Ground state of 21 particles with the Coulomb repulsion 1/r on a sphere under gravity

21 identical classical particles lie on the sphere ρ² + z² = 1, each with the energy U = 5(1 + z) (ρ is the distance from the z axis). Each of the 210 pairs adds v = 1/r, with r the straight-line distance. Enclose the lowest energy E₀ over all configurations.

Bounds are rounded outwards (lower ones down, upper ones up). Gaps come from the printed bounds.

The tangent in r² at r = 1.45 gives v ≥ 1.0344 − 0.16401r² (rounded outwards). All points lie in a ball of squared radius 1, so Σ_pairs r² ≤ 441, while U ≥ 0, and E₀ ≥ 144.

The best of 600 numerical descents (point group C5v), with its particles grouped by place on the meridian, and with distances and energies from the unrounded positions:
particles | ρ | z | azimuths φ (°) | nearest r | ΣU | Σv within
5 | 0.952 | 0.307 | 0 72 144 216 288 | 0.789 | 32.682 | 7.232
5 | 0.978 | −0.209 | 36 108 180 252 324 | 0.652 | 19.764 | 7.038
5 | 0.86 | −0.51 | 0 72 144 216 288 | 0.614 | 12.240 | 8.003
5 | 0.557 | −0.83 | 36 108 180 252 324 | 0.583 | 4.242 | 12.349
1 | 0 | −1 | – | 0.583 | 0 | 0
Pairs between rows add 21.253 (1 with 2), 18.757 (1 with 3), 16.362 (1 with 4), 3.092 (1 with 5), 24.597 (2 with 3), 21.669 (2 with 4), 3.976 (2 with 5), 28.037 (3 with 4), 5.053 (3 with 5), 8.583 (4 with 5). The total, verified and rounded up, gives E₀ ≤ 254.93.

Let K(x, x′) = Σ_m K_m(s, s′) cos m(φ − φ′), s being the place on the meridian. If each K_m is a positive semidefinite form in a few functions of s, then Σ_ij K, with i = j included, is a sum of squares. Subtracting it and sharing the one-body terms among the pairs gives E₀ ≥ 210 min [v − 2K(x, x′) + W(x) + W(x′)] with W = [U − K(x, x)]/20. With functions adapted to the trial configuration above, a semidefinite program picks K at sampled positions, and the minimum is then bounded rigorously on small cells that cover all positions. Its dual, the relaxed optimum, is a pair distribution that no configuration need have. The table gives its (uncertified) particle count and mean z in zones cut midway between the rows above, omitting zones with under 0.01 and merging neighbours whose means nearly coincide. Gaps are relative to 21a|v′(a)| = 34.2, with a = 0.614 the median nearest distance.
functions for m = 0, 1, … | relaxed optimum | lower bound | gap | seconds
5 2 1 1 | 4.88 at 0.33, 0.21 at −0.18, 15.89 at −0.67, 0.02 at −0.99 | 237.3 | 52% | 4.1
6 4 2 2 1 | 2.41 at 0.47, 8.12 at −0.15, 1.32 at −0.55, 9.12 at −0.81, 0.03 at −0.99 | 247.08 | 23% | 4.4
8 6 5 4 3 2 1 | 4.83 at 0.3, 5.45 at −0.21, 4.36 at −0.54, 5.39 at −0.81, 0.97 at −0.99 | 253.91 | 3.0% | 4.9
11 9 7 7 6 5 3 3 2 1 | 6.05 at 0.25, 2.34 at −0.25, 5.99 at −0.44, 5.72 at −0.81, 0.9 at −1 | 254.69 | 0.70% | 7.9
13 12 11 10 9 8 7 6 5 4 3 2 1 | 5.81 at 0.26, 3.44 at −0.24, 5.55 at −0.47, 5.27 at −0.82, 0.93 at −0.99 | 254.76 | 0.50% | 15

A harmonic costs nothing on a thin ring where its own sum vanishes. On the trial's first row of 5, the unrounded angles give Σ_ij cos m(φ − φ′) = 0, 0, 0, 0, 25, 0, 0, 0, 0, 25, 0, 0 for m = 1 to 12. Of the best kernel's gap of 0.17 (with shares from unrounded values), 18% is the trial's Σ_ij K, led by m = 5 (11%) and m = 0 (6%). Passing from sampled positions to whole cells loses 38%, and the rest is pairs above the minimum.

The number n of particles with z > cos(15π/32) ≈ 0.098 is 5 in the trial and 5.60 in the best kernel's relaxed optimum. Adding up the table's zones by their means would give 5.81, but the cut runs through a zone. Once n is fixed, pairs with two, one or no particles there can have separate minima. For n = 5 a new kernel gives 10 × 1.21342 + 80 × 1.21331 + 120 × 1.21318 ≥ 254.78. One more kernel is made for n = 0 to 4 together and one for n = 6 to 21 together (35 s in all), and each n takes the best bound from any kernel, the earlier ones included:
n | E, at least
0 | 254.79
1 to 7 | 254.78
8 to 10 | 254.79
11 to 13 | 254.80
14 to 17 | 254.81
18 to 20 | 254.82
21 | 254.83
No value of n is ruled out. In all, 254.78 ≤ E₀ ≤ 254.93, a gap of 0.44% against the tangent's 324%.